Ground-state bootstrap of a loop of four Josephson junctions

Superconducting islands 1, 2 and 3 and the ground, 0, are joined by the junctions 1–2, 1–3 (area 2, flux phase π), 2–0 and 3–0. A junction of the default area, 1, has capacitance C and Josephson energy 10, in units of e²/2C. H = 4nᵀc⁻¹n + V, where c is the capacitance matrix in units of C, nⱼ = −i ∂/∂φⱼ counts Cooper pairs, with no cut-off, and
  V = −10 cos φ₂ − 10 cos φ₃ + 20 cos(φ₁ − φ₃) − 10 cos(φ₁ − φ₂).
Bound the ground energy E₀ on both sides.

Bounds, including derived ones, are rounded outwards (lower ones down, upper ones up). Gaps and growth factors come from the printed numbers.

Here c = [3, −1, −2; −1, 2, 0; −2, 0, 3], so the charging energy is (24n₁² + 24n₁n₂ + 32n₁n₃ + 20n₂² + 16n₂n₃ + 20n₃²)/7. The ground state is invariant under (φ₁, φ₂, φ₃) → (−φ₁, −φ₂, −φ₃). For an angle θ, write i[H, θ] = 2κm with [θ, m] = i, and V′ = i[m, V]. The stationarity of m sin tθ is the recursion 2κt⟨m cos tθ m⟩ = ⟨V′ sin tθ⟩ − ½κt³⟨cos tθ⟩. For instance, at t = 1:
  θ = φ₁ − φ₃: κ = 12/7, m = (2n₁ + n₂ − n₃)/3, V′ = (10 sin φ₂ − 10 sin φ₃ − 60 sin(φ₁ − φ₃) + 10 sin(φ₁ − φ₂))/3
    ⟨m cos θ m⟩ = (−210 + 35⟨cos φ₁⟩ − 18⟨cos(φ₁ − φ₃)⟩ + 35⟨cos(φ₂ − φ₃)⟩ − 35⟨cos(φ₁ + φ₂ − φ₃)⟩ − 35⟨cos(φ₁ − 2φ₃)⟩ + 35⟨cos(φ₁ − φ₂ − φ₃)⟩ + 210⟨cos(2φ₁ − 2φ₃)⟩ − 35⟨cos(2φ₁ − φ₂ − φ₃)⟩)/72
  θ = φ₁ − φ₂: κ = 20/7, m = 0.6n₁ − 0.4n₂ + 0.4n₃, V′ = −4 sin φ₂ + 4 sin φ₃ − 4 sin(φ₁ − φ₃) + 10 sin(φ₁ − φ₂)
    ⟨m cos θ m⟩ = 0.875 + 0.35⟨cos φ₁⟩ − 0.25⟨cos(φ₁ − φ₂)⟩ − 0.35⟨cos(φ₂ − φ₃)⟩ − 0.35⟨cos(φ₁ − φ₂ + φ₃)⟩ + 0.35⟨cos(φ₁ − φ₂ − φ₃)⟩ − 0.35⟨cos(φ₁ − 2φ₂)⟩ + 0.35⟨cos(2φ₁ − φ₂ − φ₃)⟩ − 0.875⟨cos(2φ₁ − 2φ₂)⟩

For a real periodic F, H is the local energy ε = (H exp F)/exp F plus a positive form in the operators ∂ⱼ − ∂ⱼF. Take
  F = cos φ₂ + cos φ₃ − 2.2 cos(φ₁ − φ₃) + cos(φ₁ − φ₂)
  ∂₁F = 2.2 sin(φ₁ − φ₃) − sin(φ₁ − φ₂)
  ∂₂F = −sin φ₂ + sin(φ₁ − φ₂)
  ∂₃F = −sin φ₃ − 2.2 sin(φ₁ − φ₃)
  ε = (−1476 + 20 cos φ₁ − 1250 cos φ₂ − 1250 cos φ₃ + 2840 cos(φ₁ − φ₃) − 1250 cos(φ₁ − φ₂) + 250 cos 2φ₂ + 200 cos(φ₂ + φ₃) + 20 cos(φ₂ − φ₃) + 250 cos 2φ₃ − 220 cos(φ₁ + φ₂ − φ₃) − 220 cos(φ₁ − 2φ₃) + 200 cos(φ₁ − φ₂ + φ₃) + 20 cos(φ₁ − φ₂ − φ₃) + 200 cos(φ₁ − 2φ₂) + 726 cos(2φ₁ − 2φ₃) − 220 cos(2φ₁ − φ₂ − φ₃) + 250 cos(2φ₁ − 2φ₂))/175
A sum of squares proves ε ≥ −28.6, so E₀ ≥ −28.6.

At level L, an operator O combines products of up to L of V's exponentials, and of up to L − 1 with one nⱼ. Every state has ⟨O†O⟩ ≥ 0, and the ground state is stationary and has ⟨O†[H, O]⟩ ≥ 0 too. The least and greatest ⟨H⟩ that they allow bound E₀, by exactly checked semidefinite duals. The gap is from the lower bound to the best trial energy, relative to the zero-point energy, E₀ − min V ≈ 10.3.

L | operators | lower, from ⟨O†O⟩ alone | lower | upper | gap | seconds
1 | 12 | −28.48 | −28.01 | none | 0.16 | 0.06
2 | 62 | −26.60 | −26.447 | −24.25 | 0.0045 | 4

Trial states give E₀ ≤ −21.32 (a product state) and E₀ ≤ −26.401 (all |nⱼ| ≤ 9). With constraints left out at level 2:

restriction | lower | distance from the best trial energy grows by
only multiples of one term's angle | −26.53 | ×2.8
⟨O†[H, O]⟩ ≥ 0 only at level 1, stationarity kept | −26.60 | ×4.3
no new operator uses φ₁ − φ₃ | −26.59 | ×4.1
no new operator uses φ₁ − φ₂ | −26.63 | ×5.0
no new operator uses φ₃ | −26.63 | ×5.0

The constraints bound other means too. The last two columns are uncertified.

mean of | certified at level 2, with ⟨H⟩ ≤ the trial energy | an optimum of ⟨O†O⟩ ≥ 0 at level 1 | product state
cos(φ₁ − φ₂) | [0.40, 0.52] | 0.51 | 0.32
cos(φ₁ − φ₃) | [−0.848, −0.837] | −0.84 | −0.68
cos φ₂ | [0.40, 0.52] | 0.51 | 0.54
cos φ₃ | [0.40, 0.52] | 0.51 | 0.62
n₁² | [1.29, 1.43] | 1.14 | 0.78
n₁n₂ | [−0.40, −0.26] | −0.26 | 0 within 10⁻⁴
n₃² | [1.29, 1.43] | 1.14 | 0.93

O = −sin φ₂ + sin φ₃ − 0.9 sin(φ₁ − φ₃) − sin(φ₁ − φ₂) has zero mean, ⟨O[H, O]⟩ ≤ 3.263 and ⟨O²⟩ ≥ 4.587, so E₁ − E₀ ≤ 0.712 (diagonalization gives 0.442). With a flux phase of 0 on junction 1–3 instead, level 2 and a trial state put E₀ in [−37.0801, −37.0757], lower by at least 10.6. The harmonic approximation min V + ½Σω, with min V ≈ −36.742 and ω ≈ 7.00, 7.00, 8.37, gives −25.557, which is provably too high.